A one-dimensional cluster A₃BC with contact forces

The real line holds three bosons A of mass 9, one particle B of mass 9 and one particle C of mass 1. H = Σpᵢ²/2mᵢ + Σgᵢⱼδ(xᵢ − xⱼ) over ten pairs (ħ = 1), where g(AA) = 1, g(AB) = −4, g(AC) = −2 and g(BC) = 2. Is A₃BC stable, and where is the bottom E of its spectrum?

Decimal bounds are rounded outwards (lower ones down, upper ones up). Percentages come from the printed bounds.

A pair of reduced mass μ has the cusp exp(−κ|x|), with κ = −μg: κ(AA) = −1 × 9/2 = −9/2, κ(AB) = 4 × 9/2 = 18, κ(AC) = 2 × 9/10 = 9/5 and κ(BC) = −2 × 9/10 = −9/5. So AB is bound at −½ × 18 × 4 = −36 and AC is bound at −½ × 9/5 × 2 = −9/5.

Hall–Post: the internal kinetic energy is the sum of the pairs' relative ones with weights (mᵢ + mⱼ)/37, and each weight divides that pair's energy. Dropping the AA and BC repulsion leaves E ≥ −3 × 36/(18/37) − 3 × (9/5)/(10/37) = −12099/50 = −241.9800.

Barta: E is at least the least Hψ/ψ of any positive ψ. The product ψ of the ten cusps cancels every δ, and decays in each gap at the rate a = Σκ of the pairs spanning it. With vᵢ = −∂ᵢ ln ψ/mᵢ, the ten orderings up to reflection have
ordering | a | v | Hψ/ψ = −Σ½mv² | probability, rounded to sum to 1
AAABC | 54/5, 153/5, 297/5, 18/5 | −6/5, −11/5, −16/5, 31/5, 18/5 | −1269/5 | 0.0518
AAACB | 54/5, 153/5, 297/5, 261/5 | −6/5, −11/5, −16/5, 36/5, 29/5 | −6291/25 | 0.0036
AABAC | 54/5, 153/5, 54/5, 18/5 | −6/5, −11/5, 11/5, 4/5, 18/5 | −297/5 | 0.2847
AABCA | 54/5, 153/5, 54/5, 54/5 | −6/5, −11/5, 11/5, 0, 6/5 | −1413/25 | 0.0949
AACAB | 54/5, 153/5, 27, 261/5 | −6/5, −11/5, 18/5, −14/5, 29/5 | −1107/5 | 0.0078
AACBA | 54/5, 153/5, 27, 54/5 | −6/5, −11/5, 18/5, 9/5, 6/5 | −279/5 | 0.0380
ABAAC | 54/5, 27, 54/5, 18/5 | −6/5, −9/5, 9/5, 4/5, 18/5 | −45 | 0.3227
ABACA | 54/5, 27, 54/5, 54/5 | −6/5, −9/5, 9/5, 0, 6/5 | −1053/25 | 0.1075
ACAAB | 54/5, 54/5, 27, 261/5 | −6/5, 0, −9/5, −14/5, 29/5 | −5193/25 | 0.0222
BAAAC | 261/5, 27, 54/5, 18/5 | −29/5, 14/5, 9/5, 4/5, 18/5 | −1053/5 | 0.0668
The least value, in AAABC, proves E ≥ −1269/5 = −253.8000. The probabilities go as 1/Πa, and averaging with their unrounded values gives E ≤ −77.9013.

The v need not be a gradient. Squaring ∂ᵢ + mᵢvᵢ proves E ≥ −max Σ½mv² whenever the separation speeds of two neighbours, before and after their exchange, add up to at least −2g: −2 for AA, 8 for AB, 4 for AC and −4 for BC. The optimum rounds to this, with v reversed and negated in mirror images.
ordering | v | Σ½mv²
AAABC | −0.37, −1.37, −2.37, 3.87, 2.02 | 103.7744
AAACB | −0.36, −1.36, −2.36, 5.62, 3.47 | 103.94585
AABAC | −1.81, −2.81, 1.21, 2.97, 3.89 | 104.12345
AABCA | −1.86, −2.86, 2.1, −0.42, 2.66 | 104.1498
AACAB | −0.92, −1.92, 2.55, −1.43, 3.97 | 103.77495
AACBA | −1.72, −2.72, 2.27, 0.79, 3.39 | 103.70495
ABAAC | −3.2, −1.4, 2.58, 1.58, 3.89 | 103.65365
ABACA | −3.39, −1.16, 1.88, 0.89, 2.58 | 104.0243
ACAAB | −1.73, −0.2, −0.67, −1.67, 4.1 | 103.70315
BAAAC | −3.97, 2.23, 1.23, 0.23, 2.7 | 103.9932
In ABAAC, for instance, AB has 1.8 + 6.2 = 8 with BAAAC, BA has 3.98 + 4.02 = 8 with AABAC, AA has 2 × (−1) = −2 and AC has 2.31 + 1.69 = 4 with ABACA. Hence E ≥ −104.1498.

For an upper bound, let the rate in a gap depend freely on the two groups that it separates: a = 18.5 for A–A₂BC, 43.7 for B–A₃C, 3.7 for C–A₃B, 35.6 for A₂–ABC, 32.8 for AB–A₂C, 18.7 for AC–A₂B and 49.2 for BC–A₃.
ordering | probability, rounded to sum to 1 | v | Σ½mv² | contacts Σga
AAABC | 0.1048 | −37/18, −1.9, −68/45, 91/18, 3.7 | 167.4 | 18.5 + 35.6 − 196.8 + 7.4 = −135.3
AAACB | 0.0089 | −37/18, −1.9, −68/45, 5.5, 437/90 | 166.8 | 18.5 + 35.6 − 98.4 + 87.4 = 43.1
AABAC | 0.2756 | −37/18, −1.9, 169/90, 5/3, 3.7 | 70.47 | 18.5 − 142.4 − 74.8 − 7.4 = −206.1
AABCA | 0.0551 | −37/18, −1.9, 169/90, 0.2, 37/18 | 70.16 | 18.5 − 142.4 + 37.4 − 37 = −123.5
AACAB | 0.0133 | −37/18, −1.9, 2.8, −109/90, 437/90 | 151.9 | 18.5 − 71.2 − 65.6 − 174.8 = −293.1
AACBA | 0.0314 | −37/18, −1.9, 2.8, 143/90, 37/18 | 69.55 | 18.5 − 71.2 + 65.6 − 74 = −61.1
ABAAC | 0.2991 | −37/18, −143/90, 47/30, 5/3, 3.7 | 60.76 | −74 − 131.2 + 18.7 − 7.4 = −193.9
ABACA | 0.0598 | −37/18, −143/90, 47/30, 0.2, 37/18 | 60.45 | −74 − 131.2 − 37.4 − 37 = −279.6
ACAAB | 0.0253 | −37/18, −0.2, −47/30, −109/90, 437/90 | 142.8 | −37 − 37.4 + 32.8 − 174.8 = −216.4
BAAAC | 0.1267 | −437/90, 109/90, 47/30, 5/3, 3.7 | 143.1 | −174.8 + 32.8 + 18.7 − 7.4 = −130.7
The unrounded entries give E ≤ −89.9428, and sums of 3, 8 and 24 such functions, with identical particles told apart and then symmetrized, give −91.1520, −93.4267 and −93.9577 (3.8 s).

Against E ≤ −93.9577, relative gaps are 158% for Hall–Post, 170% for Barta and 11% for the unrounded v, whose bound is −103.8892 (30 ms). Dropping the AA repulsion lowers that to −128.134. Dropping the BC repulsion lowers that to −110.285.

The same bound on the fragments gives thresholds of at least −98.2654 for C + A₃B, at least −71.1429 for A + A₂BC, at least −71.0554 for AC + A₂B, at least −40.8090 for AB + A₂C, at least −36.0231 for A₂ + ABC, at least −7.9132 for B + A₃C and 0 for BC + A₃. The upper bound is not below the value for C + A₃B, so stability is left open.